Building a superpotential for the Lennard-Jones (6,4) potential in two dimensions, one function at a time

In the continuum in two dimensions, H = −∇² + V(r) (ħ = 1, mass ½), with V(r) = 1000(2/r⁶ − 3/r⁴). Bound the lowest level E with m = 0 and with |m| = 1 by factorizing H. Errors are relative to the binding energy.

Bounds are rounded outwards (lower ones down, upper ones up). Errors come from the printed numbers, unless stated otherwise.

For m = 0 and any φ(r), let A = d/dr − 1/(2r) + φ. On reduced radial functions H = A†A + L, where L = V + φ′ + φ/r − φ², so E ≥ inf L (Barta), as A†A ≥ 0. If the solution of Au = 0 has a finite norm and energy, it gives the upper bound ⟨L⟩. Maximizing inf L is a convex problem. Of 29 candidate terms, each step adds the one that does best and can be rounded and proved in interval arithmetic, with near ties going to the shorter formula. A few of the others, picked by rank, are compared with it, using unrounded and uncertified optima. The tables give each step's bounds, L at a few radii, and the time to round and prove the lower bound. Errors are measured from the middle of the node count's interval.

1. Alone, r e^(−4r²) leaves an error of 11%. Using e^(−5r) instead would make it about the same, and using r e^(−5r) instead would make it 1.1 times as large. With φ = −161r e^(−4r²), L = 2000/r⁶ − 3000/r⁴ − 322e^(−4r²) + 1288r²e^(−4r²) − 25921r²e^(−8r²) ≥ −992, tightest at r ≈ 1.0.
2. Adding r e^(−0.04r²) removes 95% of the error. That gain would be 99% as large with r e^(−0.2r), 95% with e^(−0.2r) and 88% with 1/r³. With φ = −755r e^(−4r²) + 12.64r e^(−0.04r²), L = 2000/r⁶ − 3000/r⁴ + 25.28e^(−0.04r²) − 1.0112r²e^(−0.04r²) − 159.7696r²e^(−0.08r²) − 1510e^(−4r²) + 6040r²e^(−4r²) + 19086.4r²e^(−4.04r²) − 570025r²e^(−8r²) ≥ −899.4, tightest at r ≈ 0.87 and 1.1.
3. Adding r e^(−5r) removes 34% of the error. That gain would be 82% as large with e^(−5r), 50% with 1/(0.2 + r) and 16% with r e^(−0.25r²). With φ = −642r e^(−4r²) + 13.89r e^(−0.04r²) − 500r e^(−5r), φ′ = 642(8r² − 1)e^(−4r²) + 0.5556(25 − 2r²)e^(−0.04r²) + 500(5r − 1)e^(−5r) and L ≥ −897.7, tightest at r ≈ 0.90 and 1.0.
4. Adding e^(−2r) removes 69% of the error. That gain would be about as large with r e^(−0.25r²). With φ = −178r e^(−4r²) + 13.8r e^(−0.04r²) − 3802r e^(−5r) + 103.4e^(−2r), φ′ = 178(8r² − 1)e^(−4r²) + 0.552(25 − 2r²)e^(−0.04r²) + 3802(5r − 1)e^(−5r) − 206.8e^(−2r) and L ≥ −895.4, tightest at r ≈ 0.95 and 1.1.
5. Adding e^(−5r) removes 92% of the error. That gain would be 93% as large with 1/r³. With φ = 384r e^(−4r²) + 13.8r e^(−0.04r²) − 2723r e^(−5r) + 136.93e^(−2r) − 3285.4e^(−5r), φ′ = 384(1 − 8r²)e^(−4r²) + 0.552(25 − 2r²)e^(−0.04r²) + 2723(5r − 1)e^(−5r) − 273.86e^(−2r) + 16427e^(−5r) and L ≥ −894.461, tightest at r ≈ 0.97 and 1.1.

A validated node count gives −894.3811 < E < −894.3810.
step | lower | error | upper | error | L(0.9) | L(0.96) | L(1) | L(1.1) | time
1 | −992 | 11% | u ∉ L² | – | −813 | −970 | −991 | −912 | 20 ms
2 | −899.4 | 0.56% | u ∉ L² | – | −896.3 | −893.8 | −896.5 | −896.0 | 80 ms
3 | −897.7 | 0.37% | u ∉ L² | – | −897.6 | −896.1 | −896.9 | −894.0 | 0.1 s
4 | −895.4 | 0.11% | u ∉ L² | – | −891.8 | −895.3 | −894.8 | −895.4 | 0.2 s
5 | −894.461 | 0.0089% | u ∉ L² | – | −894.347 | −894.458 | −894.442 | −894.459 | 0.2 s

Refitting without one term multiplies the final unrounded error by 8.8 (r e^(−4r²)), 9.2 (r e^(−0.04r²)), 45 (r e^(−5r)), 36 (e^(−2r)) and 13 (e^(−5r)). At step 5 the dual optimum (uncertified), the lowest-energy distribution that these terms can't rule out, puts probabilities 0.0065, 0.5158, 0.4774 and 0.0003 at r ≈ 0.812, 0.967, 1.10 and 3.45. Its ⟨r⟩ ≈ 1.03 and ⟨V⟩ ≈ −947 compare with the true 1.03 and −945.

For |m| = 1, L = V + φ′ + 3φ/r − φ².

1. Alone, r e^(−4r²) leaves an error of 12%. Using r/√(25 + r²) instead would make it about the same, and using r/(25 + r²) instead would make it about the same. With φ = −111r e^(−4r²), L = 2000/r⁶ − 3000/r⁴ − 444e^(−4r²) + 888r²e^(−4r²) − 12321r²e^(−8r²) ≥ −997, tightest at r ≈ 1.0.
2. Adding r e^(−0.04r²) removes 96% of the error. That gain would be 99% as large with r e^(−0.2r). With φ = −743r e^(−4r²) + 13.43r e^(−0.04r²), L = 2000/r⁶ − 3000/r⁴ + 53.72e^(−0.04r²) − 1.0744r²e^(−0.04r²) − 180.3649r²e^(−0.08r²) − 2972e^(−4r²) + 5944r²e^(−4r²) + 19956.98r²e^(−4.04r²) − 552049r²e^(−8r²) ≥ −898, tightest at r ≈ 0.87 and 1.1.
3. Adding r e^(−5r) removes 17% of the error. That gain would be 81% as large with e^(−5r). With φ = −678r e^(−4r²) + 14r e^(−0.04r²) − 274r e^(−5r), φ′ = 678(8r² − 1)e^(−4r²) + (14 − 1.12r²)e^(−0.04r²) + 274(5r − 1)e^(−5r) and L ≥ −897.2, tightest at r ≈ 0.89 and 1.0.

A validated node count gives −893.43 < E < −893.42.
step | lower | error | upper | error | L(0.9) | L(0.96) | L(1) | L(1.1) | time
1 | −997 | 12% | u ∉ L² | – | −814 | −975 | −996 | −916 | 20 ms
2 | −898 | 0.51% | u ∉ L² | – | −895.7 | −893.1 | −895.5 | −894.7 | 70 ms
3 | −897.2 | 0.42% | u ∉ L² | – | −896.9 | −895.5 | −896.4 | −892.8 | 0.3 s

At step 3 the dual optimum (uncertified), the lowest-energy distribution that these terms can't rule out, puts probabilities 0.1152, 0.8761 and 0.0087 at r ≈ 0.8889, 1.043 and 3.504. Its ⟨r⟩ ≈ 1.05 and ⟨V⟩ ≈ −947 compare with the true 1.03 and −945.